Weighted Anderson clusters for the spin-(½, 2, 2) Heisenberg twisted AB₂ chain

Each cell n ∈ ℤ has spins aₙ, bₙ and cₙ of lengths ½, 2 and 2 (ħ = 1), and

H = Σₙ [aₙ·bₙ + cₙ·aₙ₊₁ + 0.5 (aₙ·cₙ + bₙ·aₙ₊₁)].

Bound the ground-state energy per cell, e, by sharing each coupling among its copies in a finite cluster, equally and then optimally.

Gaps and percentage ranges come from the printed, rounded bounds, and the ranges are rounded outwards (lower ends down, upper ends up).

If the translates of K add up to H, then e is at least K's lowest level. All bounds are verified and rounded outwards. On the consecutive sites a₁, b₁, c₁, a₂ (written a₁…a₂), equal shares give

K = a₁·b₁ + c₁·a₂ + (1/2) (a₁·c₁ + b₁·a₂).

For total spin 3, with a₁ + b₁ and a₁ + b₁ + c₁ of lengths (3/2, 5/2), (5/2, 5/2), (3/2, 7/2) or (5/2, 7/2), the matrix is [[−27/70, −18/35, 4√6/35, 3√6/35], [−18/35, 51/35, −√6/70, 9√6/35], [4√6/35, −√6/70, −513/140, −24/35], [3√6/35, 9√6/35, −24/35, −57/140]]. The lowest sectors of K begin at −(3 + √33)/4 ≈ −2.186 for total spin 0 (2 multiplets), −2.612 for 1 (4), −3.196 for 2 (4) and −3.836 for 3 (4). The lowest is a root of 8λ³ + 18λ² − 51λ − 9. So e ≥ −3.836.

On a₁…b₂, equal shares give

K = (1/2) (a₁·b₁ + a₂·b₂ + a₁·c₁ + b₁·a₂) + c₁·a₂.

The lowest sectors of K begin at −2.879 for total spin 2 (17 multiplets), −3.104 for 3 (16), −3.354 for 4 (12) and −3.6173 for 5 (8). So e ≥ −3.618.

The lowest multiplet has ⟨a₁·b₁⟩ = −1.26 and ⟨a₂·b₂⟩ = −1.04. To first order, moving part of a positive coupling to a copy with a higher mean raises the level. Optimizing and rounding gives

K = 0.25 a₁·b₁ + 0.75 a₂·b₂ + c₁·a₂ + 0.5 a₁·c₁ + 0.5 b₁·a₂.

The lowest sectors of K begin at −2.615 for total spin 2, −2.936 for 3, −3.264 for 4 and −3.5953 for 5. So e ≥ −3.596. This cluster's −3.595 in the table below uses the shares before rounding.

Matrix-product states of bond dimension χ give e ≤ −3.380 (χ = 2) and −3.4088 (χ = 4 to 48). For 7 of the 11 clusters tried, picked by their results, the table has the lower bound with equal shares, that level's total spin, and the bound with optimized shares. A gap is the distance to −3.4088 as a fraction of |e| ≈ 3.4088.

cluster | spins | states | equal shares | total spin | gap | optimized | gap | time
a₁…a₂ | 4 | 100 | −3.836 | 3 | 13% | −3.836 | 13% | 0.01 s
a₁…b₂ | 5 | 500 | −3.618 | 5 | 6.1% | −3.595 | 5.5% | 0.03 s
c₁…a₃ | 5 | 500 | −3.618 | 5 | 6.1% | −3.595 | 5.5% | 0.03 s
b₁…c₂ | 5 | 1250 | −3.419 | 15/2 | 0.30% | −3.419 | 0.30% | 0.01 s
a₁…c₂ | 6 | 2500 | −3.549 | 7 | 4.1% | −3.4180 | 0.27% | 0.09 s
a₁…a₃ | 7 | 5000 | −3.612 | 13/2 | 6.0% | −3.4170 | 0.24% | 0.1 s
a₁…b₃ | 8 | 25000 | −3.516 | 17/2 | 3.1% | −3.4161 | 0.21% | 0.9 s

So −3.4161 ≤ e ≤ −3.4088. The lower bound comes from the row a₁…b₃, by a separate certificate that is not printed. The cluster a₁…b₂, which cuts c₀·a₁, b₀·a₁ on the left and a₂·c₂, b₂·a₃ on the right, leaves an optimized gap of 0.1862, which is 18 times the 0.0102 of b₁…c₂, which cuts a₁·b₁, a₁·c₁ on the left and c₂·a₃, b₂·a₃ on the right. On a₁…c₂ optimizing gains 0.1310. With the rest kept equal, reweighting aₙ·bₙ alone recovers 50% of the unrounded gain; aₙ·cₙ alone, 3% (separate gains need not add up).

On a₁…b₃, the rounded shares below, listed from left to right, prove e ≥ −3.4163. This cluster's −3.4161 in the table above uses the shares before rounding. At the optimum, some state of the lowest level gives all copies of a term one mean. The means are uncertified.

term | copies' means at equal shares | new shares | common mean at the optimum | trial state
aₙ·bₙ | −1.32, −1.10, −1.13 | 0.01, 0.96, 0.03 | −1.196 | −1.195
cₙ·aₙ₊₁ | −1.24, −1.28 | 0.96, 0.04 | −1.194 | −1.195
aₙ·cₙ | −1.16, −1.03 | −0.01, 0.51 | −1.030 | −1.018
bₙ·aₙ₊₁ | −1.04, −1.04 | 0.49, 0.01 | −1.023 | −1.018

The classical energy is −3, so fluctuations deepen it by 13.6 to 13.9%. Linear spin-wave theory gives −3.4028, above [−3.4161, −3.4088].

With coupling J on aₙ·cₙ and bₙ·aₙ₊₁, the cluster a₁…b₂ has these rounded best shares. The upper bounds use χ ≤ 16.

J | equal-share bound | shares of aₙ·bₙ | e ≥ | e ≤
0.25 | −3.082 | 0.25, 0.75 | −3.023 | −2.922
0.75 | −4.218 | 0.4, 0.6 | −4.210 | −3.934
1 | −4.856 | 0.4, 0.6 | −4.854 | −4.485
1.5 | −6.200 | 0.5, 0.5 | −6.200 | −5.634